Lehmann's bounds on three ¹Σ⁺ levels of BeHeH⁵⁺ (line with spacings R and 2R, R = 1 bohr)

Two electrons move in the continuum around fixed nuclei: Be, H and He lie on a line in that order, with spacings R and 2R, where R = 1. In atomic units Ĥ = h₁ + h₂ + 1/r₁₂, with h = −∇²/2 − 4/r_Be − 1/r_H − 2/r_He. Energies omit the nuclear repulsion, 4/1 + 2/2 + 8/3 ≈ 7.667. The point group is C∞v, of whose rotations about the z axis only multiples of 45° are used to sort the states. In the sector ¹Σ⁺ (totally symmetric), the levels are E₀ ≤ E₁ ≤ …, with each multiplet counted once. Enclose the lowest few together.

Energy bounds are rounded outwards (lower ones and ρ down, upper ones up), and certified gaps are rounded up. Heights above E₀ and their percentages come from the printed bounds.

The states of h below −1.55 are counted by the eigenvalues above 1 of its Birman–Schwinger kernel. Expanding that in 1518 Sturmians, with a bound on the rest, shows that eigenvalue number 19 is at most 0.955, so there are only 18: 8×σ + 4×π + δ. Gaussian orbitals |i⟩ approximate those, and 7×σ + 3×π + δ more allow for correlation. Bounds on their residuals prove h ≥ Σ eᵢ|i⟩⟨i| − 1.55(1 − P), where P projects on all 33. These are the main ones used below, with their radius about the centre of charge, their mean inverse distance from each kind of centre (which shows where they sit) and their e:

orbital | √⟨r²⟩ | ⟨1/r_Be⟩ | ⟨1/r_H⟩ | ⟨1/r_He⟩ | e
1σ | 1.07 | 3.99 | 1.03 | 0.34 | −9.682
2σ | 1.07 | 1.02 | 1.58 | 0.61 | −4.368
3σ | 1.98 | 0.48 | 0.68 | 1.85 | −3.792
4σ | 2.0 | 1.06 | 0.60 | 0.29 | −3.111
5σ | 1.8 | 0.69 | 0.75 | 0.76 | −2.222
6σ | 2.4 | 0.55 | 0.66 | 0.41 | −2.113
7σ | 3.3 | 0.34 | 0.40 | 0.57 | −1.712

Without repulsion a configuration has its bare energy, the sum of its e. A state with an electron outside P is only known to lie above −9.682 − 1.55 = −11.232, a ceiling on every bound from these orbitals. Bazley's projection restores part of the repulsion: by Cauchy–Schwarz, 1/r₁₂ is at least the operator that is (Q r₁₂ Q)⁻¹ on a set Q of configurations and 0 elsewhere, so that replacement lowers every level.

Alone in Q, a configuration is lifted by 1/⟨r₁₂⟩, which is less than its true ⟨1/r₁₂⟩, while the others stay at their bare energies. The lowest few are:

sector | configuration | bare | ⟨r₁₂⟩ | bare + 1/⟨r₁₂⟩ | ⟨1/r₁₂⟩
¹Σ⁺ | (1σ)² | −9.682 − 9.682 = −19.364 | 0.5489 | −17.54 | 2.49
¹Σ⁺ | 1σ 2σ | −9.682 − 4.368 = −14.050 | 1.381 | −13.33 | 1.03
¹Σ⁺ | 1σ 3σ | −9.682 − 3.792 = −13.474 | 2.730 | −13.11 | 0.486
¹Σ⁺ | 1σ 4σ | −9.682 − 3.111 = −12.793 | 1.375 | −12.07 | 1.02
¹Σ⁺ | 1σ 5σ | −9.682 − 2.222 = −11.904 | 2.114 | −11.43 | 0.694
¹Σ⁺ | 1σ 6σ | −9.682 − 2.113 = −11.795 | 2.377 | −11.37 | 0.536
¹Σ⁺ | 1σ 7σ | −9.682 − 1.712 = −11.394 | 3.672 | −11.12 | 0.339

That projection supplies a ρ ≤ Eₙ. Take the lowest n Ritz functions ψ of K correlated Gaussians, with upper bounds λ and residuals r = (Ĥ − λ)ψ. If their matrix of (Ĥ − x)(Ĥ − ρ) has k negative eigenvalues, then at least k levels lie between x and ρ, so Eₙ₋ₖ > x. That is Lehmann's bound. Even with half its kinetic energy, h is certified to stay above −19.9. So with T the electrons' kinetic energy and any s > 0, Ĥ + c ≥ (T + s)/2 for c = 39.8 + s/2. Dividing the product by Ĥ + c gives a weighted bound, in which (ρ + c)μ takes the place of ‖r‖² when x is near λ, for a certified μ ≥ 2⟨r|(T + s)⁻¹|r⟩. For comparison, "one by one" estimates the gap from applying that to single functions from the top down, each taking as its ρ the better of the result for the level above and Bazley's bound on it.

¹Σ⁺ has 15·16/2 (σ⊗σ) + 7·8/2 (π⊗π) + 2·3/2 (δ⊗δ) = 151 configurations. With Q made from the lowest orbitals:

orbitals | size of Q | E₀ ≥ | E₁ ≥ | E₂ ≥ | E₃ ≥
1 | 1 | −17.543 | −14.050 | −13.474 | −12.793
2 | 3 | −17.520 | −13.474 | −13.308 | −12.793
3 | 6 | −17.512 | −13.344 | −12.960 | −12.793
5 | 7 | −17.507 | −13.343 | −12.958 | −12.793
8 | 13 | −17.472 | −13.341 | −12.956 | −12.028
12 | 25 | −17.459 | −13.335 | −12.916 | −12.024
18 | 47 | −17.448 | −13.334 | −12.911 | −11.998
26 | 79 | −17.403 | −13.329 | −12.887 | −11.975
33 | 151 | −17.189 | −13.312 | −12.837 | −11.906

Take n = 3, ρ = −11.906, s = 10 and c = 44.8. In brackets is each Ritz value's gap to its weighted lower bound, with both rounded outwards:

K | λ₀ | λ₁ | λ₂ | seconds
12 | −16.941 (3.238) | −13.177 (5.013) | −12.655 (5.019) | 0.6
24 | −17.010 (0.260) | −13.274 (1.711) | −12.769 (1.774) | 1.3
48 | −17.024 (0.044) | −13.298 (0.180) | −12.799 (0.384) | 3.6
96 | −17.0274 (0.0038) | −13.301 (0.025) | −12.803 (0.043) | 9.1
192 | −17.02763 (0.00038) | −13.3020 (0.0019) | −12.8043 (0.0042) | 30
384 | −17.027649 (0.000065) | −13.30210 (0.00028) | −12.80437 (0.00068) | 110

At K = 384, the certified gaps compare with the estimates from the matrix's diagonal alone:

level | ‖r‖²/(ρ − λ) | unweighted gap | μ(ρ + c)/(ρ − λ) | weighted gap | one by one
E₀ | 1.39/5.121649 ≈ 0.27 | 0.28 | 9.87×10⁻⁶·32.894/5.121649 ≈ 6.3×10⁻⁵ | 0.000065 | 8.3×10⁻⁵
E₁ | 1.12/1.39610 ≈ 0.80 | 0.98 | 1.15×10⁻⁵·32.894/1.39610 ≈ 0.00027 | 0.00028 | 0.00074
E₂ | 1.27/0.89837 ≈ 1.4 | 1.3 | 1.85×10⁻⁵·32.894/0.89837 ≈ 0.00068 | 0.00068 | 0.00068

level | leading configurations (uncertified) | best enclosure | height above E₀
E₀ | (1σ)² 98% | [−17.027714, −17.027649] | —
E₁ | 1σ 2σ 55%, 1σ 3σ 44% | [−13.30238, −13.30210] | [3.725269, 3.725614] (±0.0046%)
E₂ | 1σ 3σ 53%, 1σ 2σ 41% | [−12.80505, −12.80437] | [4.222599, 4.223344] (±0.0088%)